Two electrons on a ring with two barriers

Two electrons (ħ = m = 1) move in the continuum on a ring of circumference 12, with −6 ≤ x ≤ 6, in the potential v(x) = χ[−3.5, −2.5] + χ[2.75, 3.25], where χ is 1 on its interval and 0 elsewhere. They have the softened Coulomb repulsion w(r) = 0.5/√(r² + 0.0625) along the chord r = (12/π)|sin(πΔx/12)|. E is the lowest singlet without flux. What does a flux Φ of half a quantum do?

Bounds, including those on w and one-electron levels, are rounded outwards (lower ones down, upper ones up). Tabulated gaps come from the printed numbers.

The lowest one-electron levels are:
Φ | orbital | free wavenumber | energy to first order in v | certified at least
0 | 1 | 0 | 0 + 0.125 | 0.072
0 | 2, 3 | ±(1/6)π | 0.137 + 0.125 ± 0.121 | 0.140, 0.318
0 | 4, 5 | ±(1/3)π | 0.548 + 0.125 ± 0.109 | 0.562, 0.776
½ | 1, 2 | ±(1/12)π | 0.034 + 0.125 ± 0.041 | 0.087, 0.111
Dropping w gives E ≥ 2 × 0.072 = 0.144, and w ≥ w(12/π) ≥ 0.130 raises that to 0.274.

A preliminary trial state gives E ≤ 0.35. Bazley's inequality w ≥ P[P(w + c)⁻¹P]⁻¹P − c holds for any projection P and shift c > 0. If P keeps the orbital products with energy under the cutoff 0.35 + c, all others stay at or above 0.35, and a finite matrix gives the bound. For the orbitals (1,1) alone, ⟨w⟩ ≈ 0.367 would become 1/2.262 − 0.2 ≈ 0.242 at c = 0.2. The cutoff 0.55 keeps five singlets and gives 0.344. The best trial state's main configurations in the first eight orbitals have these uncertified weights.
orbitals | energy | in that matrix's lowest state | in the best trial state
(1,1) | 2 × 0.072 = 0.144 | 0.7413 | 0.7072
(2,2) | 2 × 0.140 = 0.280 | 0.2535 | 0.2764
(3,3) | 2 × 0.318 = 0.636 | left out | 0.0092
(1,3) | 0.072 + 0.318 = 0.390 | 0.0051 | 0.0062
(4,4) | 2 × 0.562 = 1.124 | left out | 0.0002
(1,5) | 0.072 + 0.776 = 0.848 | left out | 0.0002
(2,4) | 0.140 + 0.562 = 0.702 | left out | 0.0002
all others | – | 0.0001 | 0.0004

Rayleigh–Ritz gives upper bounds, and gaps are relative to w's effect, 0.204.
c | cutoff | states | lower | upper | gap | time
0.2 | 0.55 | 5 | 0.344 | 0.356 | 5.9% | 40 ms
1 | 1.35 | 15 | 0.3470 | 0.3482 | 0.59% | 40 ms
3 | 3.35 | 38 | 0.34739 | 0.34763 | 0.12% | 50 ms
10 | 10.35 | 122 | 0.347496 | 0.347532 | 0.018% | 60 ms
30 | 30.35 | 351 | 0.347507 | 0.347521 | 0.0069% | 0.19 s
At the fixed cutoff 10.35, c = 0.5 gives 0.347342, c = 5 gives 0.347476, c = 10 gives 0.347496 and c = 11 gives only the omitted states' 10.35 − 11 = −0.65. Altogether 0.347507 ≤ E ≤ 0.347521. Even without w, the enclosures of the orbital energies would leave a gap of 1.5×10⁻⁵.

The same method encloses the other states.
state | bound without w | main orbitals and weight | lower | upper | minus E
lowest triplet at Φ = 0 | 0.212 | (1,2), over 99% | 0.363803 | 0.363814 | [0.016282, 0.016307]
lowest singlet at Φ = ½ | 0.174 | (1,1), 55% | 0.360648 | 0.360659 | [0.013127, 0.013152]
lowest triplet at Φ = ½ | 0.198 | (1,2), over 99% | 0.352292 | 0.352307 | [0.004771, 0.004800]
The flux raises the ground state by between 0.004771 and 0.004800. The ground state is a singlet at Φ = 0 and a triplet at Φ = ½.

Other repulsions give:
w | ground state at Φ = 0 | at Φ = ½ | shift
0.05/√(r² + 0.0625) | singlet [0.17712, 0.17715] | singlet [0.20655, 0.20657] | [0.02940, 0.02945]
0.125/√(r² + 0.0625) | singlet [0.21496, 0.21498] | triplet [0.23821, 0.23823] | [0.02323, 0.02327]
0.25/√(r² + 0.0625) | singlet [0.26434, 0.26437] | triplet [0.27656, 0.27658] | [0.01219, 0.01224]
0.75/√(r² + 0.0625) | singlet [0.42469, 0.42471] | triplet [0.42702, 0.42704] | [0.00231, 0.00235]